Spin conditions in density-matrix bounds: iminoborane (HBNH) with B–H1 at 2.4 Å, (8e, 8o)

The model geometry is linear, with these bond lengths in Å: B–N 1.24; B–H1 1.18; N–H2 1.00. From there B–H1 is set to 2.4 Å, the pieces moving rigidly. H is the Coulomb Hamiltonian of 8 electrons in the 8 natural orbitals of a CASSCF/cc-pVDZ solution, averaged equally over ³A₁ and ¹A₁, with 3 inner orbitals (3 a₁) kept full. This finite model is defined by its integrals in double precision, and its lower bounds say nothing about the continuum.

Orbitals (C2v labels; main atomic weights):
1 (a₁): σ(N–H2); N 2p 42%, H2 1s 36%
2 (b₁), 3 (b₂): π(B–N); N 2p 70%, B 2p 30%
4 (a₁): σ(B–H1); H1 1s 49%, B 2s 25%
5 (a₁): σ*(B–H1); H1 1s 50%, B 2s 31%
6 (b₁), 7 (b₂): π*(B–N); B 2p 64%, N 2p 29%
8 (a₁): σ*(N–H2); H2 1s 60%, N 2p 20%

The determinant Φ with occupations |22211000⟩ and unpaired spins up lies at −80.1291 hartree. E is H's lowest triplet eigenvalue, in millihartree (mEh) from there, and −E will be called the correlation energy. How much does each way of imposing the spin tighten the lower bound, and can the bounds order the triplet and the singlet of this H?

Energy bounds are rounded outwards (lower ones down, upper ones up). The gaps and percentages that follow come from the printed numbers.

⟨H⟩ is linear in the one- and two-electron density matrices (the moments), so its minimum under conditions that every state obeys is a lower bound, here certified in interval arithmetic. The minimizing moments are called the optimum. With annihilators a, occupations n = a†a and their total N, ⟨B†B⟩ ≥ 0 for any linear combination B of monomials aa (D), a†a† (Q) or a†a (G). For aaa (T1) or a†aa (T2), the three-electron terms cancel in ⟨B†B + BB†⟩ ≥ 0. T2′ is ⟨B†B + CC†⟩ ≥ 0, where C is of type a†aa and B adds single annihilators to it.

Full CI (584 ³A₁ functions) gives a state Ψ with the leading weights |22211000⟩ 0.935, |21111110⟩ 0.016, |20211200⟩ 0.012, |22011020⟩ 0.012, |02211002⟩ 0.0060, |11211101⟩ 0.0031 and occupations 1.979, 1.949, 1.949, 1.001, 0.999, 0.051, 0.051, 0.020. Ψ proves E ≤ −96.323 and is numerically exact, so a lower bound's gap to that is its own slack. The lowest singlet (¹A₁, led by |22220000⟩ 0.775, |22202000⟩ 0.163) is at most −141.637, the lowest quintet (⁵A₁, led by |21211100⟩ 0.477, |22111010⟩ 0.477) is at most 233.7 and the lowest septet (⁷A₁, led by |21111110⟩ 0.979, |01111112⟩ 0.0077) is at most 576.7.

With only ⟨X(N − 8)⟩ = 0, for X = 1 or a†a, every spin is admitted, so the singlet caps the bound at −141.637. ⟨X(S_z − 1)⟩ = 0 admits every S ≥ 1. ⟨S²⟩ = 2 on spin-averaged moments admits mixtures, such as 5/6 singlet and 1/6 septet (5/6×0 + 1/6×12 = 2). Those trial states give 5/6×(−141.637) + 1/6×576.7 ≈ −21.9, which is above E, so this mixture does no harm. One can also fix ⟨S²⟩ together with any S_z of the triplet. In the top component, S_z = 1, which is Ψ's and has 5 ↑ and 3 ↓ electrons, ⟨S₋S₊⟩ = 2 − 1×2 = 0, so ⟨XS₊⟩ = 0 as well.

Lower bounds on E, with gaps over the correlation energy:
imposed | moments | DQG | DQG+T1 | DQG+T1+T2′ | seconds | ⟨S²⟩ at DQG
no spin | 352 | −155.3 (61%) | −145.8 (51%) | −142.4 (48%) | 0.2/0.3/2.1 | 0.02
S², averaged | 352 | −114.66 (19%) | −100.79 (4.6%) | −97.686 (1.4%) | 0.2/0.4/2.2 | 2.00
S_z = 1 alone | 876 | −103.59 (7.5%) | −99.15 (2.9%) | −96.876 (0.57%) | 1/1.8/12 | 2.00
S², S_z = 0 | 876 | −114.37 (19%) | −100.36 (4.2%) | −97.612 (1.3%) | 0.8/1.5/10 | 2.00
S², S_z = 1, S₊ | 876 | −103.49 (7.4%) | −99.13 (2.9%) | −96.862 (0.56%) | 0.8/1.7/11 | 2.00

The top component closes 61% of the averaged DQG gap. In a true triplet, the projection theorem gives that component's n↑, n↓ = n/2 ± 1/2 ⟨s·S⟩ for an orbital with occupation n and spin s. At the DQG optima (uncertified):
orbital | n↑, n↓ in Ψ | top component | averaged n | averaged ⟨s·S⟩ | implied n↑, n↓
1 | 0.990, 0.990 | 0.988, 0.988 | 1.974 | 0.006 | 0.990, 0.984
2 | 0.976, 0.973 | 0.973, 0.968 | 1.922 | 0.041 | 0.982, 0.941
3 | 0.976, 0.973 | 0.973, 0.968 | 1.922 | 0.041 | 0.982, 0.941
4 | 0.997, 0.004 | 0.996, 0.008 | 1.092 | 0.923 | 1.008, 0.085
5 | 0.996, 0.003 | 0.993, 0.005 | 0.931 | 0.939 | 0.935, −0.004
6 | 0.028, 0.024 | 0.033, 0.026 | 0.067 | 0.018 | 0.043, 0.025
7 | 0.028, 0.024 | 0.033, 0.026 | 0.067 | 0.018 | 0.043, 0.025
8 | 0.010, 0.010 | 0.012, 0.012 | 0.026 | 0.014 | 0.020, 0.006
No triplet has n₄↑ = 1.008 or n₅↓ = −0.004.

Even in the top component, the DQG optimum violates T1, for example on orbitals 1 [σ(N–H2)], 2 [π(B–N)], 6 [π*(B–N)] and 8 [σ*(N–H2)]. Take B₁ = a₈↑a₂↓a₁↓ and B₂ = a₆↓a₂↓a₂↑ (braces are anticommutators).
rounded mean of | Ψ | DQG
{B₁†, B₁} = n₁↓n₂↓n₈↑ + (1−n₁↓)(1−n₂↓)(1−n₈↑) = 1 − n₁↓ − n₂↓ − n₈↑ + n₁↓n₂↓ + n₁↓n₈↑ + n₂↓n₈↑ | 0.0019 | 0.0001
{B₂†, B₂} = n₂↑n₂↓n₆↓ + (1−n₂↑)(1−n₂↓)(1−n₆↓) | 0.0006 | −0.0005
{B₁†, B₂} = [n₂↓ + (1−n₂↓)]a†₁↓a†₈↑a₆↓a₂↑ = a†₁↓a†₈↑a₆↓a₂↑ | 0.0003 | 0.0022
The last column's −0.0005 for B₂ is already impossible, and the cross term makes it worse. For B = B₁ − B₂, ⟨B†B + BB†⟩ = 0.0001 − 0.0005 − 2×0.0022 = −0.0048, against 0.0019 in Ψ. Alone, this 2×2 block gives E ≥ −103.47, closing 0.3% of the gap.

There too, the DQG optimum violates T2, for example on orbitals 1 [σ(N–H2)], 2 [π(B–N)], 6 [π*(B–N)] and 8 [σ*(N–H2)]. Take B₁ = a†₁↑a₆↑a₁↓ and B₂ = a†₂↓a₈↓a₁↓.
rounded mean of | Ψ | DQG
{B₁†, B₁} = (1−n₁↑)n₁↓n₆↑ + n₁↑(1−n₁↓)(1−n₆↑) = n₁↑ − n₁↑n₁↓ − n₁↑n₆↑ + n₁↓n₆↑ | 0.0030 | −0.0002
{B₂†, B₂} = n₁↓(1−n₂↓)n₈↓ + (1−n₁↓)n₂↓(1−n₈↓) | 0.0016 | −0.0007
{B₁†, B₂} = −[n₁↓ + (1−n₁↓)]a†₂↓a†₆↑a₈↓a₁↑ = −a†₂↓a†₆↑a₈↓a₁↑ | −0.0003 | −0.0021
The last column's −0.0007 for B₂ is already impossible, and the cross term makes it worse. For B = B₁ + B₂, ⟨B†B + BB†⟩ = −0.0002 − 0.0007 − 2×0.0021 = −0.0051, against 0.0040 in Ψ. Alone, this 2×2 block gives E ≥ −103.45, closing 0.6% of the gap.

With averaged moments, the DQG optimum violates T1, for example on orbitals 2 [π(B–N)], 4 [σ(B–H1)] and 6 [π*(B–N)]. For B = a₆↑a₄↓a₂↑, {B†, B} = n₂↑n₄↓n₆↑ + (1−n₂↑)(1−n₄↓)(1−n₆↑) = 1 − n₂↑ − n₄↓ − n₆↑ + n₂↑n₄↓ + n₂↑n₆↑ + n₄↓n₆↑ has the mean 0.003 in the averaged Ψ, but −0.006 in that optimum.

The singlet is bounded with averaged moments and ⟨S²⟩ = 0. With the top component's bounds and the two trial energies, that encloses its height above the triplet.
conditions | singlet ≥ | at least | at most
DQG | −154.81 | −154.81 − (−96.323) = −58.487 | −141.637 − (−103.49) = −38.147
DQG+T1 | −145.53 | −145.53 − (−96.323) = −49.207 | −141.637 − (−99.13) = −42.507
DQG+T1+T2′ | −142.356 | −142.356 − (−96.323) = −46.033 | −141.637 − (−96.862) = −44.775
DQG proves that the singlet is the lower of the two in these orbitals, and the last rung pins the splitting to a width of 1.258, or 2.8% of the trial energies' difference.